Bound states of a tree with five attractive vertices and one lead

The wires are AB, BC, BE, CD, CF, DG, FH, FI, IJ, IL, JK of length 1. A half-infinite lead starts at B. A continuous ψ has the energy ∫ψ′² + Σαψ(vertex)², with α = −3 at B, D and F; α = −2 at A and J; α = 0 at E, G, I, K and L; α = 2 at C and H. Count the levels λ = −κ² below the continuum, and bound them.

Bounds on λ and κ are rounded outwards (lower ones down, upper ones up), and for the supersolution κ coth κℓ is rounded down and κ/sinh κℓ up. Percentages and factors come from the printed bounds, and are rounded up.

For given vertex values, named after the vertices, the least energy is approached with ψ linear on the wires and nearly constant on the leads:

−A² + 5C² − D² + E² + G² + 3H² + 3I² + K² + L² − 2AB − 2BC − 2BE − 2CD − 2CF − 2DG − 2FH − 2FI − 2IJ − 2IL − 2JK
= −(A + B)² + (E − B)² + (G − D)² − 2(D + C/2)² + 3(H − F/3)² + (K − J)² − (J + I)² + (L − I)² + 3(I − F/3)² − (2/3)(F + 3C/2)² + 7(C − B/7)² − (1/7)B².

With five negative squares, there are exactly five negative levels.

Cutting every wire at its midpoint lowers all levels, and forcing ψ = 0 at a vertex's neighbours raises the lowest. Either way, each attractive vertex is left at the centre of a star, whose κ solves one equation.

vertex | cut star | pinned star
A | κ[tanh(κ/2)] = 2, κ ≤ 2.4 | κ[coth(κ)] = 2, κ ≥ 1.91
B | κ[1 + 3 tanh(κ/2)] = 3, κ ≤ 1.166 | unbound: Σ1/ℓ = 3 ≥ 3
D | κ[2 tanh(κ/2)] = 3, κ ≤ 1.981 | κ[2 coth(κ)] = 3, κ ≥ 1.28
F | κ[3 tanh(κ/2)] = 3, κ ≤ 1.544 | unbound: Σ1/ℓ = 3 ≥ 3
J | κ[2 tanh(κ/2)] = 2, κ ≤ 1.544 | unbound: Σ1/ℓ = 2 ≥ 2

So −5.76 ≤ λ₁ ≤ −3.64.

For given vertex values, the least energy plus κ²∫ψ² is a quadratic form. Its matrix Q has the diagonal α + κ×(leads) + Σκ coth κℓ and the off-diagonals −κ/sinh κℓ. At κ = 1.99, (κ coth κℓ, κ/sinh κℓ) is (2.065, 0.555) for ℓ = 1. Rounded down and applied to (52, 6, 1, 1, 2, 1, 1, 1, 1, 1, 1, 1), Q gives

A: 0.065×52 − 0.555×6 = 0.05
B: 5.185×6 − 0.555×(52 + 1 + 2) = 0.585
C: 8.195×1 − 0.555×(6 + 1 + 1) = 3.755
D: 1.130×1 − 0.555×(1 + 1) = 0.02
E: 2.065×2 − 0.555×6 = 0.8
F: 3.195×1 − 0.555×(1 + 1 + 1) = 1.53
G: 2.065×1 − 0.555×1 = 1.51
H: 4.065×1 − 0.555×1 = 3.51
I: 6.195×1 − 0.555×(1 + 1 + 1) = 4.53
J: 2.130×1 − 0.555×(1 + 1) = 1.02
K: 2.065×1 − 0.555×1 = 1.51
L: 2.065×1 − 0.555×1 = 1.51

Such a positive vector with no negative row (a supersolution) makes Q positive semidefinite, so λ₁ ≥ −3.9601. In general Q has one negative pivot for each level below −κ². Take the pivots from A to L.

At κ = 1.986 they are 0.062, 0.214, 6.74, 1.08, 0.299, 3.09, 1.76, 3.96, 6.08, 2.07, 1.91, 2.01, and at 1.985 the negative one is E's −1.2, so −3.9442 ≤ λ₁ ≤ −3.9402.
At κ = 1.53 they are −0.319, 5.08, 6.95, 0.291, 1.58, 1.96, 0.0081, 3.00, 4.21, 1.25, 1.29, 1.55, and at 1.529 the negative ones are A's −0.32 and G's −0.0038, so −2.3409 ≤ λ₂ ≤ −2.3378.
At κ = 1.095 they are −0.629, 3.29, 5.91, −0.373, 1.16, 1.03, 3.13, 2.70, 3.27, 0.534, 0.097, 0.015, and at 1.094 the negative ones are A's −0.63, D's −0.37 and L's −0.065, so −1.1991 ≤ λ₃ ≤ −1.1968.
At κ = 0.762 they are −0.814, 2.34, 5.21, −0.786, 0.814, 0.430, 2.15, 1.19, −1.80, 0.831, 0.192, 0.080, and at 0.761 the negative ones are A's −0.81, D's −0.79, I's −1.9 and L's −0.046, so −0.5807 ≤ λ₄ ≤ −0.5791.
At κ = 0.118 they are −0.995, 1.13, 4.13, −1.23, −0.025, 0.977, 2.02, 1.50, 0.0036, −274, 1.01, 0.027, and at 0.117 the negative ones are A's −1.0, D's −1.2, E's −0.027, I's −0.28 and L's −0.36, so −0.01393 ≤ λ₅ ≤ −0.01368.

Against those upper bounds, κ² of the deepest cut stars overstates the binding energies by at most 47%, 68%, 100%, a factor of 4.2 and a factor of 100, and the supersolution, with κ set just above the numerical ground state's, overstates the first by at most 0.51%.

With R the inverse of the zero-energy form's matrix, changing one α by −1/Rᵥᵥ makes that form singular, and a level passes through zero.

vertex | α | Rᵥᵥ | the count becomes
A | −2 | −8 | 4 for α ≥ −15/8 ≈ −1.88
B | −3 | −7 | 4 for α ≥ −20/7 ≈ −2.86
C | 2 | 0 | 5 for every α
D | −3 | −1/2 | 4 for α ≥ −1
E | 0 | −6 | 4 for α ≥ 1/6 ≈ 0.167
F | −3 | −3/2 | 4 for α ≥ −7/3
G | 0 | 1/2 | 6 for α < −2
H | 2 | 1/6 | 6 for α < −4
I | 0 | 1/6 | 6 for α < −6
J | −2 | −5/6 | 4 for α ≥ −4/5
K | 0 | 1/6 | 6 for α < −6
L | 0 | 7/6 | 6 for α < −6/7 ≈ −0.857